Cluster expansion of a lattice gas on the edge-decorated honeycomb lattice: how to share the energy among clusters

The infinite edge-decorated honeycomb lattice has sites (2,0), (0,2) of type A and (3,0), (1,1), (0,3) of type B, repeated with periods (2,2) and (−2,4), with metric R² = x² + xy + y². Each site has an occupation n = 0 or 1, and H = Σ V nᵢnⱼ + Σ W nᵢnⱼnₖ − Σ μ nᵢ, counting each pair once, with couplings labelled by symmetry class. W₁ acts on every image of the triangle (2,0), (3,0), (1,1) (6/5 per site). W₂ acts on every image of the straight row (2,0), (1,1), (0,2) (3/5 per site).

class | R² | example | pairs per site
1 | 1 | (2,0) to (1,1), A–B | 6/5
2 | 3 | (3,0) to (1,1), B–B | 6/5

Bound the ground-state energy per site, E₀, for (V₁, V₂, W₁, W₂, μ) = (4, 1, 1, 1, 6), (5, 1, −1, −1, 5) and (6, 2, 3, −3, 17).

With spatial averages θ = ⟨n⟩, P = ⟨nᵢnⱼ⟩ and T = ⟨nᵢnⱼnₖ⟩, the energy per site is E = (6/5)V₁P₁ + (6/5)V₂P₂ + (6/5)W₁T₁ + (3/5)W₂T₂ − (2/5)μθ_A − (3/5)μθ_B. If a cluster's energy ε averages to E over its symmetry images, then E₀ ≥ min ε. Equal shares divide each coefficient by the number of such terms in the cluster. Optimized shares, from a linear program, move weight between terms that are congruent under the lattice's symmetries. Consistent marginals also allow differences of congruent products that are not in H, which average to zero too. Every bound is checked exactly on all states. The clusters need not be nested, and a site's letter also stands for its value.

sites | cluster | terms in θ_A, θ_B, P₁, P₂, T₁, T₂ | states up to symmetry
7 | a (2,−2), b (2,−1), c (2,0), d (3,0), e (4,0), f (1,1), g (0,2) | 4, 3, 6, 3, 3, 3 | 40
9 | a (2,−1), b (2,0), c (3,0), d (4,0), e (1,1), f (−1,2), g (0,2), k (0,3), l (0,4) | 4, 5, 8, 6, 6, 3 | 272
12 | a (2,0), b (3,0), c (4,0), d (1,1), e (4,1), f (0,2), g (4,2), k (0,3), l (3,3), m (0,4), o (1,4), p (2,4) | 6, 6, 12, 6, 6, 6 | 414

The 7-site cluster can be checked by hand. The table below lists its states up to symmetry, with their sums of the terms in θ_A, θ_B, P₁, P₂, T₁, T₂, and their energies.
For (4, 1, 1, 1, 6), equal shares for (θ_A, θ_B, P₁, P₂, T₁, T₂) are (−3/5, −6/5, 4/5, 2/5, 2/5, 1/5), which gives ε₁ ≥ −13/5. Adding (1/5)(a + e + g) − (3/5)c, which averages to 0, gives ε₁′ ≥ −12/5.
For (5, 1, −1, −1, 5), equal shares are (−1/2, −1, 1, 2/5, −2/5, −1/5), which gives ε₂ ≥ −21/10. Adding (1/10)(a + e + g) − (3/10)c, which averages to 0, gives ε₂′ ≥ −2.
For (6, 2, 3, −3, 17), equal shares are (−17/10, −17/5, 6/5, 4/5, 6/5, −3/5), which gives ε₃ ≥ −93/10. Adding (3/10)(ab + de + fg) − (3/10)(bc + cd + cf), which averages to 0, gives ε₃′ ≥ −42/5.

abcdefg | sums of its terms | 5ε₁ | 5ε₁′ | 10ε₂ | 5ε₂′ | 10ε₃ | 10ε₃′
0000000 | 0, 0, 0, 0, 0, 0 | 0 | 0 | 0 | 0 | 0 | 0
0000001 | 1, 0, 0, 0, 0, 0 | −3 | −2 | −5 | −2 | −17 | −17
0000010 | 0, 1, 0, 0, 0, 0 | −6 | −6 | −10 | −5 | −34 | −34
0000011 | 1, 1, 1, 0, 0, 0 | −5 | −4 | −5 | −2 | −39 | −36
0000101 | 2, 0, 0, 0, 0, 0 | −6 | −4 | −10 | −4 | −34 | −34
0000110 | 1, 1, 0, 0, 0, 0 | −9 | −8 | −15 | −7 | −51 | −51
0000111 | 2, 1, 1, 0, 0, 0 | −8 | −6 | −10 | −4 | −56 | −53
0001010 | 0, 2, 0, 1, 0, 0 | −10 | −10 | −16 | −8 | −60 | −60
0001011 | 1, 2, 1, 1, 0, 0 | −9 | −8 | −11 | −5 | −65 | −62
0001111 | 2, 2, 2, 1, 0, 0 | −8 | −6 | −6 | −2 | −70 | −64
0010000 | 1, 0, 0, 0, 0, 0 | −3 | −6 | −5 | −4 | −17 | −17
0010001 | 2, 0, 0, 0, 0, 0 | −6 | −8 | −10 | −6 | −34 | −34
0010010 | 1, 1, 1, 0, 0, 0 | −5 | −8 | −5 | −4 | −39 | −42
0010011 | 2, 1, 2, 0, 0, 1 | −3 | −5 | −2 | −2 | −50 | −50
0010101 | 3, 0, 0, 0, 0, 0 | −9 | −10 | −15 | −8 | −51 | −51
0010110 | 2, 1, 1, 0, 0, 0 | −8 | −10 | −10 | −6 | −56 | −59
0010111 | 3, 1, 2, 0, 0, 1 | −6 | −7 | −7 | −4 | −67 | −67
0011010 | 1, 2, 2, 1, 1, 0 | −3 | −6 | −5 | −4 | −41 | −47
0011011 | 2, 2, 3, 1, 1, 1 | −1 | −3 | −2 | −2 | −52 | −55
0011111 | 3, 2, 4, 1, 1, 2 | 1 | 0 | 1 | 0 | −63 | −63
0100101 | 2, 1, 0, 0, 0, 0 | −12 | −10 | −20 | −9 | −68 | −68
0100110 | 1, 2, 0, 1, 0, 0 | −13 | −12 | −21 | −10 | −77 | −77
0100111 | 2, 2, 1, 1, 0, 0 | −12 | −10 | −16 | −7 | −82 | −79
0101010 | 0, 3, 0, 3, 0, 0 | −12 | −12 | −18 | −9 | −78 | −78
0101011 | 1, 3, 1, 3, 0, 0 | −11 | −10 | −13 | −6 | −83 | −80
0101111 | 2, 3, 2, 3, 0, 0 | −10 | −8 | −8 | −3 | −88 | −82
0110101 | 3, 1, 1, 0, 0, 0 | −11 | −12 | −15 | −8 | −73 | −76
0110110 | 2, 2, 2, 1, 1, 0 | −6 | −8 | −10 | −6 | −58 | −64
0110111 | 3, 2, 3, 1, 1, 1 | −4 | −5 | −7 | −4 | −69 | −72
0111010 | 1, 3, 3, 3, 3, 0 | 3 | 0 | −5 | −4 | −23 | −32
0111011 | 2, 3, 4, 3, 3, 1 | 5 | 3 | −2 | −2 | −34 | −40
0111111 | 3, 3, 5, 3, 3, 2 | 7 | 6 | 1 | 0 | −45 | −48
1000101 | 3, 0, 0, 0, 0, 0 | −9 | −6 | −15 | −6 | −51 | −51
1000111 | 3, 1, 1, 0, 0, 0 | −11 | −8 | −15 | −6 | −73 | −70
1001111 | 3, 2, 2, 1, 0, 0 | −11 | −8 | −11 | −4 | −87 | −81
1010101 | 4, 0, 0, 0, 0, 0 | −12 | −12 | −20 | −10 | −68 | −68
1010111 | 4, 1, 2, 0, 0, 1 | −9 | −9 | −12 | −6 | −84 | −84
1011111 | 4, 2, 4, 1, 1, 2 | −2 | −2 | −4 | −2 | −80 | −80
1101111 | 3, 3, 3, 3, 0, 0 | −9 | −6 | −3 | 0 | −93 | −84
1111111 | 4, 3, 6, 3, 3, 3 | 9 | 9 | 4 | 2 | −56 | −56

For (4, 1, 1, 1, 6), take vacancies on type A and particles on type B. Its moments (θ_A, θ_B, P₁, P₂, T₁, T₂) are (0, 1, 0, 1, 0, 0), so E₀ ≤ −12/5. The table gives a lowest state of each cluster under equal shares, and its lower bounds. Gaps, in brackets, are relative to the ordering energy (a uniformly random configuration’s energy minus this one’s), −51/40 + 12/5 = 9/8. Consistent marginals gain nothing over optimized shares on these clusters. An entry “same” repeats the bound to its left.

sites | lowest state | equal | optimized
7 | 0100110 | −13/5 (18%) | −12/5
9 | 100111001 | −74/25 (50%) | −12/5
12 | 010110011010 | −12/5 | same

So E₀ = −12/5. On 7 sites equal shares pick 0100110, which, averaged over the cluster's symmetries, gives ⟨c⟩ = 0 but ⟨a⟩ = 1/3, although these are congruent.

For (5, 1, −1, −1, 5), take particles on type A and vacancies on type B. Its moments are (1, 0, 0, 0, 0, 0), so E₀ ≤ −2. Gaps, in brackets, are relative to the ordering energy, −37/40 + 2 = 43/40. Consistent marginals gain nothing over optimized shares on these clusters.

sites | lowest state | equal | optimized
7 | 0100110 | −21/10 (9.3%) | −2
9 | 100111001 | −12/5 (37%) | −2
12 | 101001100101 | −2 | same

So E₀ = −2.

For (6, 2, 3, −3, 17), take vacancies only where x + y ≡ 1 mod 2 (5-site cell). Its moments are (1, 1/3, 1/3, 0, 0, 1/3), so E₀ ≤ −42/5. Gaps, in brackets, are relative to the ordering energy, −47/8 + 42/5 = 101/40. Consistent marginals gain nothing over optimized shares on these clusters.

sites | lowest state | equal | optimized
7 | 1101111 | −93/10 (36%) | −42/5
9 | 101111011 | −47/5 (40%) | −42/5
12 | 101111100111 | −46/5 (32%) | same

So E₀ = −42/5. On 7 sites equal shares pick 1101111, which gives ⟨bc⟩ = 0 but ⟨ab⟩ = 1.

The linear programs for the two largest clusters took 0.1 s on 9 sites and 0.1 s on 12 sites.